He⁺ in a slab of width 12 and in an electric field of 0.02, m = 2: a lower bound from the local energy, built term by term

An electron moves at distance r from a nucleus of charge 2 fixed at the origin. An electric field of 0.02 is parallel to z. A hard wall confines it to −6 ≤ z ≤ 6. E is the lowest level with angular momentum 2 about the z axis. In atomic units
  H = −∇²/2 + V, with V = z/50 − 2/r.
A large variational calculation gives E ≈ −0.226116 (computed). The task is to prove a lower bound without a basis set.

The configurations are |z| ≤ r with −6 ≤ z ≤ 6. The lowest state is unique and has no nodes beyond those that its symmetry forces, so it is χ times a function of r and z, where χ = (x + iy)². As ∇²χ = 0, ∇²(χf) = χΔf, where Δf = ∇²f + 2∇χ·∇f/χ. Then
  |∇r|² = 1, |∇z|² = 1, ∇r·∇z = z/r, Δr = 6/r, Δz = 0.

The local energy of φ = χ exp(−S) is
  W = Hφ/φ = V + ΔS/2 − |∇S|²/2.
For any state ψ of this form, integration by parts gives ⟨ψ|H − W|ψ⟩ = ∫|∇ψ − ψ∇φ/φ|²/2 ≥ 0, so E ≥ inf W (Barta's inequality). Here S must be finite inside the region. It may have cusps, but no kink across a surface, which would add a delta function to W. W is concave in the coefficients of S, so optimizing them is a convex problem with one constraint for each configuration, and only a few constraints are active. Adding a multiple of f to S changes W at the rate Δf/2 − ∇S·∇f. It can raise the best bound by at most its coefficient times the sum of these rates, weighted by the active constraints' Lagrange multipliers. Limits are for ε → 0⁺. Where W diverges, the constraint is that its leading coefficient is not negative, and the rates are those of that coefficient. The rates use the printed coefficients. Multipliers and optimized values are only computed. The multipliers add up to 1, apart from those where W diverges, and negligible ones are left out. “Proved” means that W ≥ the bound, with its denominators cleared, was verified rigorously for all configurations by Bernstein subdivision. Proved bounds are rounded down, and the gaps and their percentages come from the bounds and E as printed.

Start with S = αr + βz + γ ln(6 + z) + δ ln(6 − z), for which
  W = (3α − 2)/r − α²/2 + z/50 − γ/(2(6 + z)²) − δ/(2(6 − z)²) − (β + γ/(6 + z) − δ/(6 − z))²/2 − αz(β + γ/(6 + z) − δ/(6 − z))/r.
With δ = 0, γ = −0.3, β = 0.17 and α = 0.675, E ≥ −0.276 is proved, which leaves a gap of 0.050 to the computed E.
At the optimum, the active constraints are:
  (1) r = 1/ε + 3.4, z = −3.4 (far away, at 90° to +z): multiplier 0.51
  (2) r = 4.8, z = −4.8 (along −z): multiplier 0.27
  (3) r = 1.2, z = 1.2 (along +z): multiplier 0.22
  (4) r = 6, z = 6 − ε (at the wall, along +z): ε²W → −δ²/2 − δ/2, multiplier 0.024
Constraint (1) lies on r = 1/ε − z, where
  W → −α²/2 + z/50 − γ/(2(6 + z)²) − δ/(2(6 − z)²) − (β + γ/(6 + z) − δ/(6 − z))²/2.

Each new term comes from a scan of simple ones, with constants sized from the variational wave function. Every candidate in turn is added, with all the coefficients roughly optimized, and one is picked by how much of the gap it closes, with a penalty for a long Δf. The other candidates shown are sampled afterwards, favouring those that gain, but leaving out any that beat it or nearly tie. Pairs of the candidates shown are tried too, though some may be skipped. A pair is kept only if it looks clearly better than those tried that include the term picked and have no tiny coefficient. The search also tries dropping a term that it added earlier, or changing any constant in it. These tries are reported only when they are adopted.

Round 1. About 45 candidates are tried for a term ηf, including these:
  f = z²/(5 + r), Δf = 2/(5 + r) − 10z²/(r(5 + r)²) + 2z²/(5 + r)³.
  f = z³/r², Δf = 6z/r² − 18z³/r⁴.
  f = ln(20 + r − z), Δf = 6/(r(20 + r − z)) − 2/(20 + r − z)² + 2z/(r(20 + r − z)²).
  f = z/(2 + r), Δf = 2z/(2 + r)³ − 8z/(r(2 + r)²).
With all the coefficients optimized again:
  f | rates at (1), (2), (3), (4) | weighted sum | best η | bound
  z²/(5 + r) | 0, −0.68, −0.27, 0 | −0.24 | −0.27 | −0.248
  z³/r² | 0, 2.0, −5.8, 0 | −0.74 | −0.0029 | −0.272
  ln(20 + r − z) | 0, −0.032, 0.13, 0 | 0.020 | 5.5 | −0.239
  z/(2 + r) | 0, 0.10, −0.51, 0 | −0.085 | −0.14 | −0.267
Keep ln(20 + r − z), so that S = αr + βz + γ ln(6 + z) + δ ln(6 − z) + η ln(20 + r − z).
With η = 5.5, δ = 0, γ = −0.26, β = 0.412 and α = 0.44, E ≥ −0.2394 is proved, which leaves a gap of 0.013.
At the optimum, the active constraints are:
  (1) r = 3.94, z = 0.99 (at 75° to +z): multiplier 0.48
  (2) r = 7.2, z = −3 (at 115° to +z): multiplier 0.32
  (3) r = 4.4, z = −4.4 (along −z): multiplier 0.2
  (4) r = 6, z = 6 − ε (at the wall, along +z): ε²W → −δ²/2 − δ/2, multiplier 0.0045
Constraint (3) lies on r = −z, where
  W = (2 − 3α)/z + z/50 − 3η/(2z(10 − z)) − η/(2(10 − z)²) − γ/(2(6 + z)²) − δ/(2(6 − z)²) − (α − β + η/(10 − z) − γ/(6 + z) + δ/(6 − z))²/2.

Round 2. About 45 candidates are tried for a term ζf, including these:
  f = r² − z², Δf = 12. It makes ε²W → −2ζ² at r = 1/ε, z = 0, so ζ = 0.
  f = z³/(5 + r)³, Δf = 6z/(5 + r)³ − 36z³/(r(5 + r)⁴) + 12z³/(5 + r)⁵.
  f = z²/(100 + r²), Δf = 2/(100 + r²) − 22z²/(100 + r²)² + 8r²z²/(100 + r²)³.
  f = z², Δf = 2.
  f = z²/(10 + r²), Δf = 2/(10 + r²) − 22z²/(10 + r²)² + 8r²z²/(10 + r²)³.
With all the coefficients optimized again:
  f | rates at (1), (2), (3), (4) | weighted sum | best ζ | bound
  z³/(5 + r)³ | 0.0026, −0.0028, 0.043, 0 | 0.0090 | 0.26 | −0.2372
  z²/(100 + r²) | 0.0031, 0.0014, −0.041, 0 | −0.0063 | −1.4 | −0.2353
  z² | 0.39, 0.30, −4.0, 0 | −0.52 | −0.012 | −0.2365
  z²/(10 + r²) | 0.011, 0.0060, −0.21, 0 | −0.035 | −0.16 | −0.2366
Keep z²/(100 + r²), so that S = αr + βz + γ ln(6 + z) + δ ln(6 − z) + η ln(20 + r − z) + ζz²/(100 + r²).
With ζ = −1.4, η = 3.4, δ = −0.36, γ = −0.57, β = 0.302 and α = 0.524, E ≥ −0.2354 is proved, which leaves a gap of 0.0093.
At the optimum, the active constraints are:
  (1) r = 3.68, z = 0.15 (at 88° to +z): multiplier 0.59
  (2) r = 7.7, z = −2.5 (at 109° to +z): multiplier 0.31
  (3) r = 4.7, z = −4.7 (along −z): multiplier 0.09
  (4) r = 5, z = 5 (along +z): multiplier 0.01
Constraint (4) lies on r = z, where
  W = (60α + 3η − 40)/(20z) + z/50 + ζ/(100 + z²) − 11ζz²/(100 + z²)² + 4ζz⁴/(100 + z²)³ − γ/(2(6 + z)²) − δ/(2(6 − z)²) − (α + β + 2ζz/(100 + z²) − 2ζz³/(100 + z²)² + γ/(6 + z) − δ/(6 − z))²/2.

Round 3. About 45 candidates are tried for a term κf, including these:
  f = r² − z². It makes ε²W → −2κ² at r = 1/ε, z = 0, so κ = 0.
  f = z⁴/(5 + r)², Δf = 12z²/(5 + r)² − 28z⁴/(r(5 + r)³) + 6z⁴/(5 + r)⁴.
  f = ln(10 + z²), Δf = 2/(10 + z²) − 4z²/(10 + z²)².
  f = z².
With all the coefficients optimized again:
  f | rates at (1), (2), (3), (4) | weighted sum | best κ | bound
  z⁴/(5 + r)² | 0.0018, 0.19, −2.6, −4.0 | −0.21 | −0.025 | −0.2323
  ln(10 + z²) | 0.095, −0.015, −0.24, −0.31 | 0.027 | 0.096 | −0.2340
  z² | 0.96, 0.52, −6.2, −9.4 | 0.076 | 0.0052 | −0.2352
Keep z⁴/(5 + r)², so that S = αr + βz + γ ln(6 + z) + δ ln(6 − z) + η ln(20 + r − z) + ζz²/(100 + r²) + κz⁴/(5 + r)².
With κ = −0.025, ζ = −1.8, η = 4.4, δ = −0.6, γ = −0.92, β = 0.36 and α = 0.484, E ≥ −0.2324 is proved, which leaves a gap of 0.0063.
At the optimum, the active constraints are:
  (1) r = 5.7, z = −2.3 (at 114° to +z): multiplier 0.576
  (2) r = 3.47, z = 0.85 (at 76° to +z): multiplier 0.4
  (3) r = 5.2, z = −5.2 (along −z): multiplier 0.02
  (4) r = 5.2, z = 5.2 (along +z): multiplier 0.004

Round 4. About 45 candidates are tried for a term νf, including these:
  f = ln(100 + r²), Δf = 14/(100 + r²) − 4r²/(100 + r²)².
  f = z³/r².
  f = z/(20 + r)², Δf = 6z/(20 + r)⁴ − 16z/(r(20 + r)³).
  f = z⁴, Δf = 12z².
  f = z/(30 + r²), Δf = 8r²z/(30 + r²)³ − 18z/(30 + r²)².
  f = ln(5 + r − z), Δf = 6/(r(5 + r − z)) − 2/(5 + r − z)² + 2z/(r(5 + r − z)²).
  f = rz, Δf = 8z/r. It makes ε²W → −ν²/2 at r = 1/ε, z = 0, so ν = 0.
With all the coefficients optimized again:
  f | rates at (1), (2), (3), (4) | weighted sum | best ν | bound
  ln(100 + r²) | −0.0032, 0.017, −0.054, −0.054 | 0.0037 | 0.66 | −0.2299
  z³/r² | −0.11, 0.14, 2.4, −2.4 | 0.031 | 0.0039 | −0.2322
  z/(20 + r)² | 0.00025, −0.00057, 0.0017, −0.0017 | −0.000057 | −61 | −0.2292
  z⁴ | 24, 3.6, −570, −570 | 1.6 | 0.00029 | −0.2320
  z/(30 + r²) | 0.0026, −0.0082, 0.013, −0.013 | −0.0016 | −2.3 | −0.2291
  ln(5 + r − z) | −0.0271, 0.0450, −0.139, 0.115 | 0.000070 | no gain (meaning under about 1% of what is left to gain)
Keep z/(30 + r²), so that S = αr + βz + γ ln(6 + z) + δ ln(6 − z) + η ln(20 + r − z) + ζz²/(100 + r²) + κz⁴/(5 + r)² + νz/(30 + r²).
With ν = −2.2, κ = −0.025, ζ = −1.9, η = 1.4, δ = −0.52, γ = −0.928, β = 0.2987 and α = 0.607, E ≥ −0.2292 is proved, which leaves a gap of 0.0031.

In all, S = 0.607r + 0.2987z − 0.928 ln(6 + z) − 0.52 ln(6 − z) + 1.4 ln(20 + r − z) − 1.9z²/(100 + r²) − 0.025z⁴/(5 + r)² − 2.2z/(30 + r²)
gives E ≥ −0.2292. The gap is 6.2% of the first one. Optimized, all the terms give −0.2291, and leaving out one that was added earlier would give:
  without ln(20 + r − z): −0.2335
  without z²/(100 + r²): −0.2375
  without z⁴/(5 + r)²: −0.2342